Jaynes–Cummings–Hubbard model on the chain of linked squares at filling 1/2

Each site of the infinite chain of linked squares (rings ABAB, each joined to the next by a link between A sites) holds any number of photons a, and one two-level atom with lowering operator σ, so that n = a†a + σ†σ counts excitations. An A site (1/2 of all) has 2 ring bonds and 1 link bond, and a B site has 2 ring bonds.
H = −Σ_ring K_ij − ½ Σ_link K_ij + Σ u_i, with K_ij = a_i†a_j + h.c. and u = −8σ†σ − 8(a†σ + σ†a).
Bound e, the lowest energy per site at mean density ⟨n⟩ = 1/2.

Bounds and percentage ranges are rounded outwards (lower ends down, upper ends up). Gaps and other percentages come from the printed numbers.

Anderson's bound writes H as a sum of overlapping cluster Hamiltonians h, each at least its lowest level. A chemical potential handles the density: replacing u by v = u + 13n shifts e by 6.5. Each h conserves N = Σ n, so small N can be diagonalized (levels at or near the minimum are rounded down, to certified floors). For the tail of large N, h is bounded by a sum of one-site floors, since ±K_ij ≤ n_i + n_j, and a tangent to the lower polariton, −4 − √(16 + 64n), gives u ≥ −9.8 − 3.2n.
A ring bond, from A to B, has h = −K₁₂ + 0.4v₁ + ½v₂. For N = 0…2 the lowest levels are 0, −0.27784, −0.1093. For whole n the floor is 2.92n − 3.92 ≥ 2.9n − 3.92 on A and 3.9n − 4.9 ≥ 2.9n − 4.9 on B, so h ≥ 2.9N − 8.82, which is at least −0.12 from N = 3 on.
A link bond has h = −½K₁₂ + 0.2(v₁ + v₂). For N = 0…2 the lowest levels are 0, −0.1419, −0.0663. For whole n the floor is 1.46n − 1.96 ≥ 1.4n − 1.96 on each end, so h ≥ 1.4N − 3.92, which is at least 0.28 from N = 3 on.
So e ≥ −6.5 − 0.27784 + 1/4 × (−0.1419) ≥ −6.8134.

Trial states bound e from above. The best Gutzwiller product of one-site states that was found has probabilities P(0), P(1), … ≈ 0.497, 0.499, 0.004, <0.001, … with |⟨a⟩| = 0.33 and |⟨σ⟩| = 0.43 on A, and 0.509, 0.488, 0.003, <0.001, … with |⟨a⟩| = 0.32 and |⟨σ⟩| = 0.43 on B. From its unrounded amplitudes, on-site energy −6.4297 and hopping −0.23369 give e ≤ −6.6633. Products of clusters of 2 sites, holding 1/2 of the ring bonds, give −6.6762. Matrix-product states of bond dimension 2, 4, 8 and 12 give −6.6939, −6.7064, −6.7066 and −6.7065.

In the table, a cluster's bonds first have equal weights within a class, each with its share of its ends. Then each u, n and bond gets its own weight. The chemical potential is optimized for every entry. Sectors up to the listed N (lower for a row's smaller clusters) are certified one by one, on symmetric states, which hold the lowest level by Perron–Frobenius. A star is all the bonds at one site. A double star is a bond and every bond that touches it. 'With all neighbours' adds every adjacent site, and all bonds among them. A ball of radius 2 has the sites within two steps of one, and their bonds. An asterisk means that the tail's floor is reached, so a higher N could do better. Gaps from the reweighted bounds to −6.7066 are relative to T = 0.274, the size of the hopping energy in the matrix-product state.
clusters | sites | N ≤ | states in the largest sector | e ≥ (equal) | e ≥ (reweighted) | gap | seconds
bonds | 2, 2 | 18 | 72 | −6.8134 | −6.8134 | 39% | 0.3
pairs of adjacent bonds of one class + link bonds | 3, 3, 2 | 5 | 56 | −6.7443 | −6.7430 | 13% | 0.5
stars | 4, 3 | 12 | 2481 | −6.9980* | −6.7306* | 8.8% | 2
4-rings + link bonds | 4, 2 | 6 | 192 | −6.7410 | −6.7410 | 13% | 0.4
double stars | 5, 6 | 18 | 148381 | −7.9163* | −6.7180* | 4.2% | 140
bonds with all neighbours | 5, 6 | 18 | 148381 | −8.5449* | −6.7155* | 3.2% | 78
4-rings with all neighbours | 6 | 13 | 57818 | −12.6539* | −6.7193* | 4.6% | 24
balls of radius 2 | 7, 6 | 12 | 187681 | −9.4777* | −6.7122* | 2.0% | 72

For the balls of radius 2, leaving the weights of n, of u or of the bonds unoptimized gives −7.7907, −6.9436 or −6.7168. With all weights free, also making equivalent sites agree on every P(n) up to n = 4 gives −6.7120. Thus −6.7120 ≤ e ≤ −6.7066, and the Gutzwiller bound is too high by 15% to 18% of T.

With the hopping scaled by s, using reweighted stars:
s | e ≥ | Gutzwiller e ≤
1/4 | −6.5283 | −6.5129
1/2 | −6.5900 | −6.5580
3/4 | −6.6574 | −6.6079
5/4 | −6.8095 (limited by the tail) | −6.7250
3/2 | −6.8943 (limited by the tail) | −6.7936
2 | −7.0833 (limited by the tail) | −6.9544
As e is concave in s, the true hopping energy at s = 1 is at least (−6.8943 + 6.7066)/0.5 = −0.3754 and at most (−6.7066 + 6.5283)/0.75 < −0.2377.